Ground-state bootstrap of a chain of double wells

On the whole of ℝ³, with ħ = 1, H = ½(p_x² + p_y² + p_z²) + V and
  V = −0.5(x² + y² + z²) + 0.25(x⁴ + y⁴ + z⁴) + 0.1[(x − y)⁴ + (y − z)⁴] − 0.25x.
Bound the ground energy E₀ on both sides.

Bounds, including derived ones, are rounded outwards (lower ones down, upper ones up). Widths, growth factors and percentages come from the printed numbers, and keep two significant digits.

Expanded, V = 0.35x⁴ − 0.4x³y + 0.6x²y² − 0.4xy³ + 0.45y⁴ − 0.4y³z + 0.6y²z² − 0.4yz³ + 0.35z⁴ − 0.5x² − 0.5y² − 0.5z² − 0.25x. The partial derivatives of V are
  V_x = 1.4x³ − 1.2x²y + 1.2xy² − 0.4y³ − x − 0.25
  V_y = −0.4x³ + 1.2x²y − 1.2xy² + 1.8y³ − 1.2y²z + 1.2yz² − 0.4z³ − y
  V_z = −0.4y³ + 1.2y²z − 1.2yz² + 1.4z³ − z
Stationarity, ⟨[H, O]⟩ = 0, gives
  O = xp_x: ⟨p_x²⟩ = 1.4⟨x⁴⟩ − 1.2⟨x³y⟩ + 1.2⟨x²y²⟩ − 0.4⟨xy³⟩ − ⟨x²⟩ − 0.25⟨x⟩
  O = yp_y: ⟨p_y²⟩ = −0.4⟨x³y⟩ + 1.2⟨x²y²⟩ − 1.2⟨xy³⟩ + 1.8⟨y⁴⟩ − 1.2⟨y³z⟩ + 1.2⟨y²z²⟩ − 0.4⟨yz³⟩ − ⟨y²⟩
  O = zp_z: ⟨p_z²⟩ = −0.4⟨y³z⟩ + 1.2⟨y²z²⟩ − 1.2⟨yz³⟩ + 1.4⟨z⁴⟩ − ⟨z²⟩
  O = p_x: 1.4⟨x³⟩ − 1.2⟨x²y⟩ + 1.2⟨xy²⟩ − 0.4⟨y³⟩ − ⟨x⟩ − 0.25 = 0
  O = p_y: −0.4⟨x³⟩ + 1.2⟨x²y⟩ − 1.2⟨xy²⟩ + 1.8⟨y³⟩ − 1.2⟨y²z⟩ + 1.2⟨yz²⟩ − 0.4⟨z³⟩ − ⟨y⟩ = 0
So E₀ = ⟨ε⟩, with ε = 1.05x⁴ − 1.2x³y + 1.8x²y² − 1.2xy³ + 1.35y⁴ − 1.2y³z + 1.8y²z² − 1.2yz³ + 1.05z⁴ − x² − y² − z² − 0.375x.

Every state has ⟨O†O⟩ ≥ 0, and the ground state also has ⟨O†[H, O]⟩ ≥ 0, as O cannot lower its energy. For O = ∂_x + W, with a polynomial W, these are ⟨P⟩ ≥ 0 and ⟨N⟩ ≥ 0, where
  P = xV_x + W² − W_x, N = ½V_xx − 2WV_x + 0.5|∇W|², and likewise in the other variables.

From below:
  O = ∂_x − 0.3 + 0.6x − 0.3y − 0.1z + 0.2x² − 0.1xy + 0.1y²: P₁ = 1.44x⁴ − 1.24x³y + 1.25x²y² − 0.42xy³ + 0.01y⁴ + 0.24x³ − 0.24x²y − 0.04x²z + 0.18xy² + 0.02xyz − 0.06y³ − 0.02y²z − 0.76x² − 0.3xy − 0.12xz + 0.03y² + 0.06yz + 0.01z² − 1.01x + 0.28y + 0.06z − 0.51
  O = ∂_y − 0.1 − 0.3x + y − 0.3z + 0.1x² + 0.1y²: P₂ = 0.01x⁴ − 0.4x³y + 1.22x²y² − 1.2xy³ + 1.81y⁴ − 1.2y³z + 1.2y²z² − 0.4yz³ − 0.06x³ + 0.2x²y − 0.06x²z − 0.06xy² + 0.2y³ − 0.06y²z + 0.07x² − 0.6xy + 0.18xz − 0.02y² − 0.6yz + 0.09z² + 0.06x − 0.4y + 0.06z − 0.99
  O = ∂_z − 0.1 − 0.1x − 0.3y + 0.7z + 0.1x²: P₃ = 0.01x⁴ − 0.4y³z + 1.2y²z² − 1.2yz³ + 1.4z⁴ − 0.02x³ − 0.06x²y + 0.14x²z − 0.01x² + 0.06xy − 0.14xz + 0.09y² − 0.42yz − 0.51z² + 0.02x + 0.06y − 0.14z − 0.69
  ε − 0.5P₁ − 0.5P₂ − 0.5P₃ = 0.32x⁴ − 0.38x³y + 0.565x²y² − 0.39xy³ + 0.44y⁴ − 0.4y³z + 0.6y²z² − 0.4yz³ + 0.35z⁴ − 0.08x³ + 0.05x²y − 0.02x²z − 0.06xy² − 0.01xyz − 0.07y³ + 0.04y²z − 0.65x² + 0.42xy + 0.04xz − 1.05y² + 0.48yz − 0.795z² + 0.09x + 0.03y + 0.01z + 1.095
This is 0.1 plus a sum of squares, whose exact Gram matrix has size 9.
Hence E₀ ≥ 0.1.

From above:
  O = ∂_x + 1.74x − 0.064y − 0.181z: N₄ = −4.872x⁴ + 4.3552x³y + 0.5068x³z − 4.3296x²y² − 0.4344x²yz + 1.5456xy³ + 0.4344xy²z − 0.0512y⁴ − 0.1448y³z + 5.58x² − 1.328xy − 0.362xz + 0.6y² + 0.87x − 0.032y − 0.0905z + 1.0322285
  O = ∂_y − 0.064x + 1.89y − 0.111z: N₅ = −0.0512x⁴ + 1.6656x³y − 0.0888x³z − 4.6896x²y² + 0.2664x²yz + 4.7664xy³ − 0.42xy²z + 0.1536xyz² − 0.0512xz³ − 6.804y⁴ + 4.9356y³z − 4.8024y²z² + 1.7784yz³ − 0.0888z⁴ + 0.6x² − 1.328xy + 6.48y² − 1.422yz + 0.6z² + 1.2942585
  O = ∂_z − 0.181x − 0.111y + 1.92z: N₆ = −0.1448xy³ + 0.4344xy²z − 0.4344xyz² + 0.5068xz³ − 0.0888y⁴ + 1.8024y³z − 4.8744y²z² + 4.9188yz³ − 5.376z⁴ − 0.362xz + 0.6y² − 1.422yz + 5.94z² + 1.365741
  −ε − 0.29N₄ − 0.25N₅ − 0.24N₆ − 0.13V_x − 0.02V_y − 0.04V_z = 0.37568x⁴ − 0.479408x³y − 0.124772x³z + 0.627984x²y² + 0.059376x²yz − 0.405072xy³ − 0.125232xy²z + 0.065856xyz² − 0.108832xz³ + 0.38716y⁴ − 0.424484y³z + 0.570456y²z² − 0.425112yz³ + 0.26244z⁴ − 0.174x³ + 0.132x²y − 0.132xy² + 0.032y³ − 0.024y²z + 0.024yz² − 0.048z³ − 0.7682x² + 0.71712xy + 0.19186xz − 0.938y² + 0.69678yz − 0.5756z² + 0.2527x + 0.02928y + 0.066245z − 0.91818873
This is −1.9 plus a sum of squares, whose exact Gram matrix has size 10.
Hence E₀ ≤ 1.9.

Give weight 1 to x, y and z and weight 2 to each momentum. Both conditions, for all O up to a total weight, and stationarity, for products of two such O, form a semidefinite program in the moments. Its least and greatest ⟨H⟩ bound E₀, and its duals are checked exactly. The width between the bounds is relative to the zero-point energy, E₀ − min V ≈ 1.86.

constraints | free moments | lower | upper | width | seconds
⟨V⟩ with position moments only | 34 | −1.0141 | none | — | 0.03
weight 2, without ⟨O†[H, O]⟩ ≥ 0 | 28 | 0.26 | none | — | 0.05
weight 2 (13 operators) | 46 | 0.26 | 1.49 | 0.66 | 0.1
weight 3 (32 operators) | 134 | 0.829 | 0.963 | 0.072 | 2
weight 4 (71 operators) | 263 | 0.84160 | 0.8457 | 0.0022 | 23

Trial states give E₀ ≤ 0.97 (Hartree product) and E₀ ≤ 0.84175 (24 oscillator states a variable). The bootstrap's upper bound passes the first at weight 3.

With constraints left out at weight 3, each bound's distance from the opposite end of the best interval, [0.84160, 0.84175], grows by the factor in brackets:

restriction | lower | upper
momenta appear in no product | 0.815 (×2.1) | 1.44 (×4.9)
no O above weight 2 mixes variables | 0.761 (×6.3) | 1.06 (×1.8)
⟨O†O⟩ only without momenta | −0.44 (×100) | 1.44 (×4.9)
⟨O†[H, O]⟩ ≥ 0 only to weight 2, stationarity kept | 0.26 (×46) | 1.49 (×5.3)

The same constraints bound other means. The further columns are uncertified.

mean of | certified at weight 3 | a loose optimum at weight 2, without ⟨O†[H, O]⟩ ≥ 0 | Hartree product state
x | [0.25, 0.47] | 0.10 | 0.45
y | [0.10, 0.32] | 0.039 | 0.32
z | [0.02, 0.26] | 0.015 | 0.25
x² | [0.58, 0.73] | 0.92 | 0.62
y² | [0.47, 0.59] | 0.70 | 0.45
z² | [0.51, 0.64] | 0.93 | 0.52
xy | [0.17, 0.32] | 0.37 | 0.14
yz | [0.14, 0.28] | 0.37 | 0.079
xz | [0.05, 0.23] | 0.29 | 0.11

The covariance of x and y is in [0.01, 0.30], so they are correlated. A Gaussian with variances 0.4, 0.34 and 0.43, centred at (0.41, 0.29, 0.21), gives E₀ ≤ 1.014, above the best upper bound by 9.3% of the zero-point energy. The harmonic approximation min V + ½Σω, with min V ≈ −1.014 and ω ≈ 1.41, 1.42, 1.64, gives 1.221, which is provably too high.